Delsarte–Yudin bounds for 122 pure states on ℂP⁷ with the Coulomb repulsion 1/r

N = 122 pure states of a system with 8 levels act as classical particles. Unit vectors x and y have the distance r = √(1 − |⟨x,y⟩|²). The energy E sums 1/r over all 7381 pairs, and E₀ is its minimum.

Bounds are rounded outwards (lower ones down, upper ones up). Gaps come from the printed bounds.

With t = |⟨x,y⟩|², a pair has f(t) = 1/(1 − t)^(1/2). The zonal polynomials of ℂP⁷ are P₁ = (8t − 1)/7, P₂ = (45t² − 18t + 1)/28, P₃ = (220t³ − 165t² + 30t − 1)/84, P₄ = (1001t⁴ − 1144t³ + 396t² − 44t + 1)/210, … By the addition theorem, each structure factor S_k = 1 + (1/61) Σ_pairs P_k(t) is a sum of squares. For h = Σ c_k P_k,
E = 7442 c₀ − 61 h(1) + Σ_pairs (f − h) + 61 Σ_(k≥1) c_k S_k,
so E₀ ≥ 7442 c₀ − 61 h(1) if h ≤ f and c₁, c₂, … ≥ 0.

Where should h touch f? The uniform moments are ⟨t^j⟩ = 1/8, 1/36, 1/120, … If S₁ to S_m vanished, a particle's 121 partners would have Σ t^j = 122⟨t^j⟩ − 1 = 57/4, 43/18, 1/60, … up to j = m. Rule m, the Gauss or Radau quadrature for these sums, puts w partners at each root t of a polynomial. As f's derivatives are nonnegative, its Hermite interpolant there is an h ≤ f. Each has c_k ≥ 0, and proves E₀ ≥ 61 Σ w f. The last column is the rule's own 1 + Σ w P_(m+1)(t), which no real configuration can make negative. All entries are calculated from the unrounded t and w.
m | polynomial | t (w) | f(t) | lower bound | S_(m+1)
1 | 484t − 57 | 0.118 (121) | 1.065 | 7858.2 | −1.1
2 | t(513t − 86) | 0 (36), 0.168 (85) | 1.000, 1.096 | 7879.22 | 1.0
At m = 3, 1305t² + 486t − 83 has a root outside (0, 1). Rule 2 has S₄ = 1.2, S₅ = 0.83, S₆ = 1.1, S₇ = 0.97, S₈ = 1.0, and nothing negative up to k = 14, so by duality those degrees add nothing.

For an explicit h of degree 2, round the nodes to 0, 0.15, 0.15 (doubled where h is tangent). Calculated unrounded and shown to 6 decimals, f's divided differences are
order 0: 1, 1.084652, 1.084652
order 1: 0.564349, 0.638031
order 2: 0.491214
h = 1 + 0.564349t + 0.491214t(t − 0.15)
= 1 + 0.490666t + 0.491214t²
= 1.074978 + 0.601258 P₁ + 0.305645 P₂.
Here f − h = t(t − 0.15)² f⁽³⁾(ξ)/6 ≥ 0, h(1) = 1.981881 and E₀ ≥ 7879.0.

The best of 131 numerical descents has, numerically, 122 inequivalent sites, with t from 2×10⁻⁵ to 0.281. Its verified energy gives 7879.22 ≤ E₀ ≤ 7880.54. Random positions average 7948.77, so the correlation energy (the amount that the upper bound saves) is 68.23. Relative to the correlation energy, the gap is 33% at degree 1 and 1.9% at 2.

Of the remaining gap of 1.32, Σ (f − h) supplies 96.2% (all shares are uncertified, and from unrounded values). Here the trial's pairs are assigned to the relaxed optimum's nearest shell in t:
r | partners, relaxed | partners, trial | share of gap
0.912 | 85.0 | 75.8 | 54.8%
1.000 | 36.0 | 45.2 | 41.4%
The S_k supply 3.8%. Forbidding P_k at degree 2 adds the last column to the relative gap. A 0 means zero within the solvers' tolerance.
k | c_k | relaxed S_k | trial S_k | share of gap | loss
1 | 0.605 | 0 | 7.2×10⁻⁶ | under 0.1% | 730%
2 | 0.316 | 0 | 0.0026 | 3.8% | 31%

No slack term can exceed the gap, so a ground state has every r ≥ 0.31 (by interval bounds on the last f − h; the trial's least is 0.848) and S₁ ≤ 1.32/(61c₁) ≤ 0.036.